Certified correlations of the spin-½ Heisenberg J₁–J₃ chain

Each site n ∈ ℤ has a spin Sₙ of length ½ (ħ = 1), and

H = Σₙ [−Sₙ·Sₙ₊₁ + Sₙ·Sₙ₊₃].

Bound the mean of O = Sₙ·Sₙ₊₁, averaged over n, in every ground state, and then other correlations.

Bounds, including those on probabilities, are rounded outwards (lower ones down, upper ones up). Widths and probabilities come from the printed bounds.

The spectrum of O runs from −0.75 to 0.25. A matrix-product state of bond dimension χ = 48 has energy at most U = −0.5316 per site. A ground state of H is a trial state for H + tΣₙO, so if that operator's energy is at least L(t), then t⟨O⟩ ≥ L(t) − U.

For t = 1, that operator is the sum of the translates of

K = S₁·S₄.

The cluster also holds S₂ and S₃, which this operator leaves free but the sectors count. For total spin 0, with S₁ + S₂ of length 0 or 1, the matrix is [[0, √3/4], [√3/4, −1/2]]. The sectors of K begin at −0.75 for total spin 0, −0.75 for 1 and 0.25 for 2. So ⟨O⟩ ≥ (−0.75 + 0.5316)/1 ≥ −0.219.

Averaged over translations, any state's density matrix on S₁…S₉ has equal marginals on its first and last eight spins. Minimizing the energy over all such matrices, at round values of t picked with hindsight from the optimization below, gives:

t | L(t) | ⟨O⟩
−5 | −1.367 | ≤ 0.168
−2 | −0.851 | ≤ 0.160
−1 | −0.710 | ≤ 0.179
0.5 | −0.529 | ≥ 0.005
1 | −0.501 | ≥ 0.030
2 | −0.731 | ≥ −0.100

With t optimized for each side, and shown rounded, the interval closes as follows. Each row rests on separate certificates, which are not printed. Widths are fractions of the operator's spectral range.

cluster | L(0) | best t (lower, upper) | ⟨O⟩ | width | time
S₁…S₄ | −0.815 | 1.49, −8.0 | −0.169 to 0.184 | 35% | 0.05 s
S₁…S₅ | −0.810 | 1.6, −5.3 | −0.165 to 0.176 | 34% | 0.07 s
S₁…S₆ | −0.810 | 1.6, −5.7 | −0.165 to 0.175 | 34% | 0.09 s
S₁…S₇ | −0.594 | 0.91, −2.9 | 0.032 to 0.169 | 14% | 0.1 s
S₁…S₈ | −0.584 | 0.903, −2.1 | 0.033 to 0.163 | 13% | 0.2 s
S₁…S₉ | −0.582 | 0.89, −2.93 | 0.033 to 0.157 | 12% | 0.7 s

Without any U, S₁…S₉ allows −0.452 to 0.25; with U = −0.37499 (χ = 1), −0.112 to 0.199; with U = −0.421 (χ = 2), −0.073 to 0.189; with U = −0.491 (χ = 4), −0.009 to 0.170; with U = −0.521 (χ = 8), 0.021 to 0.161.

The same method bounds other means. The last two columns, from the density matrix that gives L(0) and from the trial state, are uncertified.

operator | spectral range | proved on S₁…S₉ | width | at L(0) | trial state
Sₙ·Sₙ₊₁ | 1 | 0.033 to 0.157 | 12% | 0.117 | 0.119
Sₙ·Sₙ₊₃ | 1 | −0.499 to −0.374 | 13% | −0.465 | −0.413
Sₙ·Sₙ₊₂ | 1 | −0.210 to −0.001 | 21% | −0.107 | −0.109
Sₙ·Sₙ₊₄ | 1 | −0.290 to −0.013 | 28% | −0.143 | −0.132
Sₙ·Sₙ₊₅ | 1 | −0.106 to 0.186 | 29% | 0.071 | 0.064
Sₙ·Sₙ₊₆ | 1 | 0.089 to 0.25 | 16% | 0.244 | 0.183
Sₙ·Sₙ₊₇ | 1 | −0.102 to 0.244 | 35% | 0.140 | 0.096

These averages over n have consequences. The spins Sₙ and Sₙ₊₃ are entangled for at least some n, as −0.374 < −0.25, the limit for separable states, and form a singlet with mean probability 62.4 to 74.9%. The signs of ⟨Sₙ·Sₙ₊₅⟩ and ⟨Sₙ·Sₙ₊₇⟩ stay open.